Lower bounds from spin-reflection positivity for a nine-site piece of the triangular lattice in the attractive Hubbard model

The sites, with one orbital each, lie on a triangular grid:

 1   2   3   4
   5       6
     7   8
       9

The 12 nearest-neighbour bonds are 1–2–3–4, 7–8–9, 1–5, 2–5, 3–6, 4–6, 5–7, 6–8 and 7–9. The Hamiltonian is H = −Σ tᵢⱼhᵢⱼ + U Σ nᵢ↑nᵢ↓, where hᵢⱼ = Σσ (c†ᵢσ cⱼσ + h.c.) hops along a bond. The hopping tᵢⱼ is 1.5 on 2–3, 5–7 and 6–8, and 1 on the other bonds, with U = −3.

E(N) is the lowest energy of this finite lattice model with N electrons. We certify E(6) and its even neighbours.

Bounds are rounded outwards (lower ones down, upper ones up), unless marked ≈. Differences and percentages come from the printed numbers, and errors marked < are rounded up.

Every multiplet of 6 electrons has a state with three of each spin. Its amplitudes form an 84×84 matrix W, indexed by the up and down occupations a and b. H acts as L(W) = TW + WT + D∘W, where T is the one-body operator for three spinless fermions, ∘ multiplies entries and D(a, b) = −3a·b. So D is minus a Gram matrix.

Replacing a Hermitian W by |W| can't raise that term and changes no other, so some lowest state has W₀ ⪰ 0 (Lieb). If W ≻ 0 and L(W) ⪰ eW, then E(6) tr(W₀W) = tr(W₀L(W)) ≥ e tr(W₀W). This matrix form of Barta's bound needs only 84×84 factorizations for 7,056 amplitudes. The one-electron levels are −3.137, −2 (twice), 0.134 (twice), 0.637, 1.866 (twice) and 2.500. W = 1 has L(W) = 2T − 9, so the lowest three give e ≈ 2×(−7.137) − 9 = −23.274. The best determinant found gives −17.51997 and a converged Lanczos vector −18.22402. Errors below are measured from the latter, as shares of the correlation energy between the two, 0.70405.

The matrix exp(−βT) is a number-projected BCS state, and multiplying its entries by exp(−gD), a Gutzwiller factor, keeps it positive. With tr W² = 1 and δ = 10⁻⁷ added to the diagonal, the largest e and the Rayleigh quotient bracket E(6) (a dash is below −100):

β | g = 0 | g = 0.05 | g = 0.1 | g = 0.2 | g = 0.3
0.3 | [−19.5, −15.6] | [−19.8, −15.1] | [−20.1, −14.6] | [−20.7, −13.5] | [−21.2, −12.5]
0.5 | [−29, −17.1] | [−18.84, −16.9] | [−19.13, −16.6] | [−19.8, −15.5] | [−20.3, −14.3]
0.7 | [−82, −17.65] | [−24.9, −17.73] | [−18.66, −17.60] | [−19.20, −16.8] | [−19.8, −15.6]
1.5 | [–, −17.52] | [−50, −17.92] | [−25.1, −18.144] | [−21.3, −17.99] | [−20.9, −17.1]
3 | [–, −17.40] | [−70, −17.83] | [−58, −18.08] | [−42, −18.01] | [−34, −17.28]
10 | [–, −17.39] | [–, −17.82] | [−90, −18.07] | [−50, −18.01] | [−38, −17.28]

The best lower bound here, at β = 0.7 and g = 0.1, errs by 62%, and the best upper bound, at β = 1.5 and g = 0.1, by 11%. The latter state's own lower bound is worse than that of W = 1. Lanczos vectors grown from W = 1 needn't be positive, so δ is tuned for their lower bounds.

steps | least eigenvalue of W | δ | E(6) ≥ | error | E(6) ≤ | error
4 | −0.05 | 0.1 | −19.30 | 153% | −16.872 | 192%
8 | −0.003 | 0.03 | −18.62 | 56% | −18.207 | 2.4%
12 | −2×10⁻⁴ | 0.01 | −18.42 | 28% | −18.22339 | 0.089%
16 | 10⁻⁴ | 0.001 | −18.2330 | 1.3% | −18.22402 | <0.002%

After 45 Lanczos steps, W's eigenvalues begin 0.941, 0.173, 0.131, 0.118 and 0.118. With δ = 10⁻⁷ it proves −18.22404 ≤ E(6) ≤ −18.22402, in 0.02 s. Other sectors go the same way.

N | size of W | free electrons | E(N) ≥ | E(N) ≤ | E(N) − E(N − 2)
2 | 9 | −6.274 | −6.9476 | −6.9475 | –
4 | 36 | −10.274 | −12.7163 | −12.7162 | [−5.7688, −5.7686]
6 | 84 | −14.274 | −18.2241 | −18.2240 | [−5.5079, −5.5077]
8 | 126 | −14.006 | −21.0251 | −21.0250 | [−2.8011, −2.8009]
10 | 126 | −13.738 | −23.5868 | −23.5867 | [−2.5618, −2.5616]

So at N = 6 the next pair costs 2.7066 to 2.7070 more than the last, against 4.268 for free electrons.